Replacing an exponential by a rational function for a Gaussian well in two dimensions

(a) A particle in two dimensions has H = −∇² + V with V = −20e^(−r²) (ħ²/2m = 1). E₀ is its lowest energy. Enclose E₀ using only rational arithmetic for the lower bound.
(b) E₀ is its lowest energy with angular momentum ℓ = 1. The rest is as in (a).

Bounds are rounded outwards (lower ones down, upper ones up). Gaps and percentages come from the rounded numbers as printed.

(a) The ground state has no node, so work among radial states. Here ∇²ψ = ψ″ + ψ′/r, with weight r.

For real W(r), integrating ‖ψ′ + Wψ‖² by parts gives H = A†A + U, with A = d/dr + W and U = V + div W − W², where div W = W′ + W/r (it is enough to treat ψ that vanish near r = 0). As A†A ≥ 0, E₀ ≥ inf U, and a number lies under U if the difference can be written with no negative term. Cutting the series of e^(r²) makes the well deeper, so V may be replaced by a rational function under it.

With V ≥ −20/(1 + r²) and W = 22r/(3(r² + 2)),
  div W − W² = −44(11r² − 6)/(9(r² + 2)²)
  (r² + 1)(r² + 2)²(U + 13) = 13r⁶ − 79r⁴/9 − 4r²/9 + 4/3 = (r² − 1/2)²(13r² + 38/9) + 19r²/36 + 5/18 ≥ 0
so E₀ ≥ −13.

With V ≥ −20/(1 + r² + r⁴/2) and W = 8r/(r² + 2),
  div W − W² = −32(2r² − 1)/(r² + 2)²
  (r² + 2)²(r⁴ + 2r² + 2)(U + 312/25) = 312r⁸/25 + 272r⁶/25 + 968r⁴/25 − 608r²/25 + 96/25 = (2888/75)(r² − 6/19)² + 312r⁸/25 + 272r⁶/25 + 16r⁴/75 ≥ 0
so E₀ ≥ −312/25 = −12.48.

Upper bound. With the true V, ψ = e^(−ar²/2) has ⟨H⟩ = a − 20(a/(a + 1)), least near a = 3.47. For a = 7/2, E₀ ≤ 7/2 − 20(7/9) = −217/18 < −12.055.

So −12.480 ≤ E₀ ≤ −12.055, a gap of 12% of the kinetic energy (3.43). Numerically (uncertified) E₀ ≈ −12.0845. On the same scale the lower bounds −13.000 and −12.480 miss it by 27% and 12%, and the upper by 0.86%.

(b) Writing ψ = re^(iθ)f(r) makes f a radial function in 4 dimensions, with ∇²f = f″ + 3f′/r and weight r³.

For real W(r), integrating ‖f′ + Wf‖² by parts gives H = A†A + U, with A = d/dr + W and U = V + div W − W², where div W = W′ + 3W/r (it is enough to treat f that vanish near r = 0).

With V ≥ −20/(1 + r²) and W = 13r/(2(r² + 2)),
  div W − W² = −13(3r − 4)(3r + 4)/(4(r² + 2)²)
  (r² + 1)(r² + 2)²(U + 15/2) = 15r⁶/2 − 47r⁴/4 + 11r²/4 + 2 = (r² − 1)²(15r²/2 + 55/32) + (49/32)(r² − 3/7)² ≥ 0
so E₀ ≥ −15/2 = −7.5.

With V ≥ −20/(1 + r² + r⁴/2) and W = 15r/(2(r² + 2)),
  div W − W² = −15(11r² − 16)/(4(r² + 2)²)
  (r² + 2)²(r⁴ + 2r² + 2)(U + 97/16) = 97r⁸/16 − 39r⁶/8 + 179r⁴/8 − 51r²/2 + 17/2 = (r² − 2/3)²(97r⁴/16 + 153/8) + 77r⁶/24 + 5r⁴/9 ≥ 0
so E₀ ≥ −97/16 > −6.07.

With V ≥ −20/(1 + r² + r⁴/2 + r⁶/6) and W = 23r/(3(r² + 2)),
  div W − W² = −23(17r² − 24)/(9(r² + 2)²)
  (r² + 2)²(r⁶ + 3r⁴ + 6r² + 6)(U + 35/6) = 35r¹⁰/6 − 47r⁸/18 + 178r⁶/3 + 145r⁴/3 − 278r²/3 + 28 = (r² − 1/2)²(35r⁶/6 + 29r⁴/9 + 4399r²/72 + 869/8) + 197r²/288 + 27/32 ≥ 0
so E₀ ≥ −35/6 > −5.84.

Upper bound. With the true V, f = e^(−ar²/2) has ⟨H⟩ = 2a − 20(a/(a + 1))², least near a = 2.85. For a = 3, E₀ ≤ 6 − 20(3/4)² = −21/4 = −5.25.

So −5.84 ≤ E₀ ≤ −5.25, a gap of 11% of the kinetic energy (5.51). Numerically (uncertified) E₀ ≈ −5.369. On the same scale the lower bounds −7.50, −6.07 and −5.84 miss it by 39%, 13% and 8.5%, and the upper by 2.2%.